Spectral gap of a quantum graph with 14 vertices and 19 wires

The wires are AB, AC, AD, AG, BE, BL, CF, CM, DE, DG, EK, FH, FI, GN, HI, HK, IJ, IK, JK of length 1. The Hamiltonian is −d²/dx², with ψ continuous and outgoing slopes that add up to zero at each vertex, so λ₁ = 0. Bound the gap λ₂. Does deleting a wire raise it or lower it?

Bounds are rounded outwards (lower ones down, upper ones up). Percentages and ratios come from the printed bounds.

Cutting BL, CM or GN disconnects the graph, so rearrangement compares it only with an interval of the same length 19 (Nicaise): λ₂ ≥ π²/361 ≥ 0.0273.

From above, take ψ linear on each wire, with A = 7, B = 7, C = 0, D = 8, E = 3, F = −7, G = 10, H = −9, I = −10, J = −10, K = −7, L = 8, M = 0, N = 12.

wire | ℓ | ∫ψ′² | ∫ψ | ∫ψ²
AB | 1 | 0 | 7 | 49
AC | 1 | 49 | 7/2 | 49/3
AD | 1 | 1 | 15/2 | 169/3
AG | 1 | 9 | 17/2 | 73
BE | 1 | 16 | 5 | 79/3
BL | 1 | 1 | 15/2 | 169/3
CF | 1 | 49 | −7/2 | 49/3
CM | 1 | 0 | 0 | 0
DE | 1 | 25 | 11/2 | 97/3
DG | 1 | 4 | 9 | 244/3
EK | 1 | 100 | −2 | 37/3
FH | 1 | 4 | −8 | 193/3
FI | 1 | 9 | −17/2 | 73
GN | 1 | 4 | 11 | 364/3
HI | 1 | 1 | −19/2 | 271/3
HK | 1 | 4 | −8 | 193/3
IJ | 1 | 0 | −10 | 100
IK | 1 | 9 | −17/2 | 73
JK | 1 | 9 | −17/2 | 73
all | 19 | 294 | −2 | 1079

With its mean removed, λ₂ ≤ 294/(1079 − (−2)²/19) = 5586/20497 ≤ 0.2726.

On all such functions, ∫ψ′² − 0.27∫ψ² has the diagonal (3.64, 2.73, 2.73, 2.73, 2.73, 2.73, 2.73, 2.73, 3.64, 1.82, 3.64, 0.91, 0.91, 0.91) and the off-diagonals −1.045 for ℓ = 1. Of its pivots 3.64, 2.43, 2.39, 2.35, 1.67, 2.25, 0.975, 2.22, 2.06, 1.29, −3.11, 0.324, 0.534, 0.0022, one is negative, so these functions' gap exceeds 0.27. The rest of a general ψ vanishes at the vertices, adds its energy without a cross term, and costs at least π². By Cauchy–Schwarz, 1/λ₂ ≤ 1/0.27 + 1/π², so λ₂ ≥ 0.2628. Dividing the wires into equal elements, the same two arguments give:

length | nodes | lower | upper | width/upper | time
1 | 14 | 0.2630 | 0.2703 | 2.7% | 1 ms
1/2 | 33 | 0.2640 | 0.2659 | 0.71% | 3 ms
1/4 | 71 | 0.26433 | 0.26478 | 0.17% | 6 ms
1/8 | 147 | 0.26439 | 0.26451 | 0.045% | 10 ms

On a wire of length ℓ, a solution of energy k² is fixed by its end values, which allows an exact count. The number of levels below k² is Σ⌊kℓ/π⌋ plus the number of negative Gaussian pivots of the vertex matrix with diagonal Σ cot kℓ and off-diagonals −1/sin kℓ.

Here every kℓ is below π, so only the pivots count.

k | pivots, A to N | count
0.5142 | 7.08, 4.73, 4.65, 4.56, 3.24, 4.38, 1.89, 4.33, 4.00, 2.51, −6.06, 0.629, 1.04, 0.00012 | 1
0.51421 | 7.08, 4.73, 4.65, 4.56, 3.24, 4.38, 1.89, 4.33, 4.00, 2.51, −6.06, 0.629, 1.04, −3.4×10⁻⁵ | 2

The count alone gives 0.264401 ≤ λ₂ ≤ 0.264412, and its lower bound is 9.7 times the first one.

Deleting a wire removes both a connection and some length. The same count is repeated for each wire that lies on a loop.

deleted | trial ψ at its vertices | new λ₂ ≥ | new λ₂ ≤ | change of midpoint
EK | 3, −7 | 0.096870 | 0.096871 | −63%
AC | 7, 0 | 0.12338 | 0.12339 | −53%
CF | 0, −7 | 0.12907 | 0.12908 | −51%
DE | 8, 3 | 0.20845 | 0.20846 | −21%
BE | 7, 3 | 0.22295 | 0.22296 | −16%
AG | 7, 10 | 0.25966 | 0.25967 | −1.8%
FI | −7, −10 | 0.26468 | 0.26469 | +0.11%
IK | −10, −7 | 0.27353 | 0.27354 | +3.5%
JK | −10, −7 | 0.27229 | 0.27230 | +3.0%
DG | 8, 10 | 0.26933 | 0.26934 | +1.9%
FH | −7, −9 | 0.26963 | 0.26964 | +2.0%
HK | −9, −7 | 0.27454 | 0.27455 | +3.8%
AD | 7, 8 | 0.27891 | 0.27892 | +5.5%
HI | −9, −10 | 0.28702 | 0.28703 | +8.6%
AB | 7, 7 | 0.27357 | 0.27358 | +3.5%
IJ | −10, −10 | 0.28787 | 0.28788 | +8.9%

Among these, the largest rise is 8.9%, for IJ, and the largest fall is 63%, for EK.